Free energy of the spin-½ transverse-field Ising antiferromagnet on the PtS net at T = 3

The infinite PtS net has sites A, B, C and D in each cell (x,y,z). The bonds are A–B, A–B(−1,0,0), A–D(0,0,−1), A–D(−1,0,−1), B–C, B–C(0,−1,0), C–D, C–D(0,1,0) and their translates, where a bare letter means cell 0. Each site has Pauli matrices X, Y, Z, and H is the sum of XᵢXⱼ over bonds and −2 Zᵢ over sites. Bound f = −T ln tr e^(−H/T) per site.

Bounds are rounded outwards (lower ones down, upper ones up). Gaps and their scale Δ come from the printed numbers, and Δ is rounded up.

Cover the lattice with copies of a tile of N sites. The product of their Gibbs states gives Nf ≤ −T ln tr e^(−H_tile/T) + ⟨cut bonds⟩ (Gibbs–Bogoliubov). For a lower bound, put bonds related by H's symmetries in one class, and divide each coupling in the tile by the share of its class that the tiles keep. H is then the mean of that tiling's symmetric images, and as f is concave in H, Nf is at least the scaled tile's free energy.

The tile 1 = A, 2 = B, 3 = C, 4 = D has these levels.
even number of ↓: the characteristic polynomial has the factor E⁶ − 75E⁴ + 339E² − 9, and the levels are −8.377, −2.191, −1, −0.163, 0.163, 1, 2.191, 8.377
odd number of ↓: −5.866, −4.702, −3.511, −2.674, 2.674, 3.511, 4.702, 5.866
With them unrounded, the trace is e^(2.79) + e^(1.96) + e^(1.57) + e^(1.17) + e^(0.89) + … ≈ 41.645, and the cut bonds average zero, so f ≤ −2.7968. Scaling 1–2, 2–3, 3–4 by 8/3 makes the trace e^(3.56) + e^(3.26) + e^(2.03) + e^(1.73) + e^(1.19) + … ≈ 85.94, so f ≥ −3.3403.

These are the bounds from the most compact tiles found, with times that leave out that search.
N | bonds kept | f ≥ | f ≤ | time
4 | 3 of 8 | −3.3403 | −2.7968 | <0.01 s
8 | 9 of 16 | −3.1858 | −2.8496 | 0.03 s

Now order the sites by z, then y, then x, then letter. Give each a shield, a few earlier sites, and let h be its bonds to earlier sites plus its field. By strong subadditivity, f is at least the mean over sites of ⟨h⟩ − T[S(site and shield) − S(shield)]. Each term alone is at least −T ln λmax(R), where R is e^(−h/T) traced over the site.
A has the earlier neighbours B(−1,0,0), D(0,0,−1), D(−1,0,−1), and R has eigenvalues 2.582 (×6), 3.627 (×2). Its shield then grows by C(0,−1,0).
B has the earlier neighbours A, C(0,−1,0), and R has eigenvalues 2.461 (×2), 2.957 (×2). Its shield then grows by D(1,0,−1), D(0,0,−1).
C has the earlier neighbour B, and R = 2.582. Its shield then grows by C(0,−1,0), D(0,1,−1), D(−1,0,0).
D has the earlier neighbours C, C(0,−1,0), and R has eigenvalues 2.461 (×2), 2.957 (×2). Its shield then grows by D(−1,0,0), C(1,−1,0).
So −(3/4) ln(3.627 × 2.957 × 2.582 × 2.957) gives f ≥ −3.31. The Markov entropy decomposition instead minimizes that mean over density matrices that agree wherever their images under H's symmetries overlap, with shields grown to k sites. Its gap to the best tiling's f ≤ −2.8496 is given relative to Δ = 0.938, the most that the best lower bound lets f lie below −T ln 2.
k | unknown averages | f ≥ | gap/Δ | time
1 | 73 | −3.1630 | 33% | 0.3 s
2 | 73 | −3.1099 | 28% | 0.1 s
3 | 202 | −3.0774 | 24% | 0.3 s
4 | 912 | −3.0169 | 18% | 3 s

These are some uncertified averages in the density matrices that attain those bounds.
average | k = 1 | k = 2 | k = 4
⟨XX⟩ on A, B | −0.464 | −0.428 | −0.366
⟨Z⟩ on A | 0.452 | 0.477 | 0.496
⟨Z⟩ on B | 0.460 | 0.469 | 0.491
⟨XX⟩ on B(−1,0,0), D(0,0,−1) | 0.793 | 0.785 | 0.365
⟨XX⟩ on B(−1,0,0), D(−1,0,−1) | 0.793 | 0.785 | 0.243
⟨XX⟩ on D(0,0,−1), D(−1,0,−1) | 0.793 | 0.785 | 0.266
⟨XX⟩ on A, C(0,−1,0) | 0.813 | 0.793 | 0.377
⟨XX⟩ on C, C(0,−1,0) | 0.813 | 0.302 | 0.234

With translations as the only lattice symmetry, k = 3 gives −3.1014. For comparison, the high-temperature series −T ln 2 − 3T⁻¹ + (11/3)T⁻³ is no bound. It is set beside the bounds on f here.
T | k = 3 ≥ | tiles ≤ | series
12 | −8.597 | −8.529 | −8.566
6 | −4.705 | −4.574 | −4.642
3 | −3.078 | −2.849 | −2.944
3/2 | −2.603 | −2.282 | −1.953
3/4 | −2.540 | −2.168 | 4.171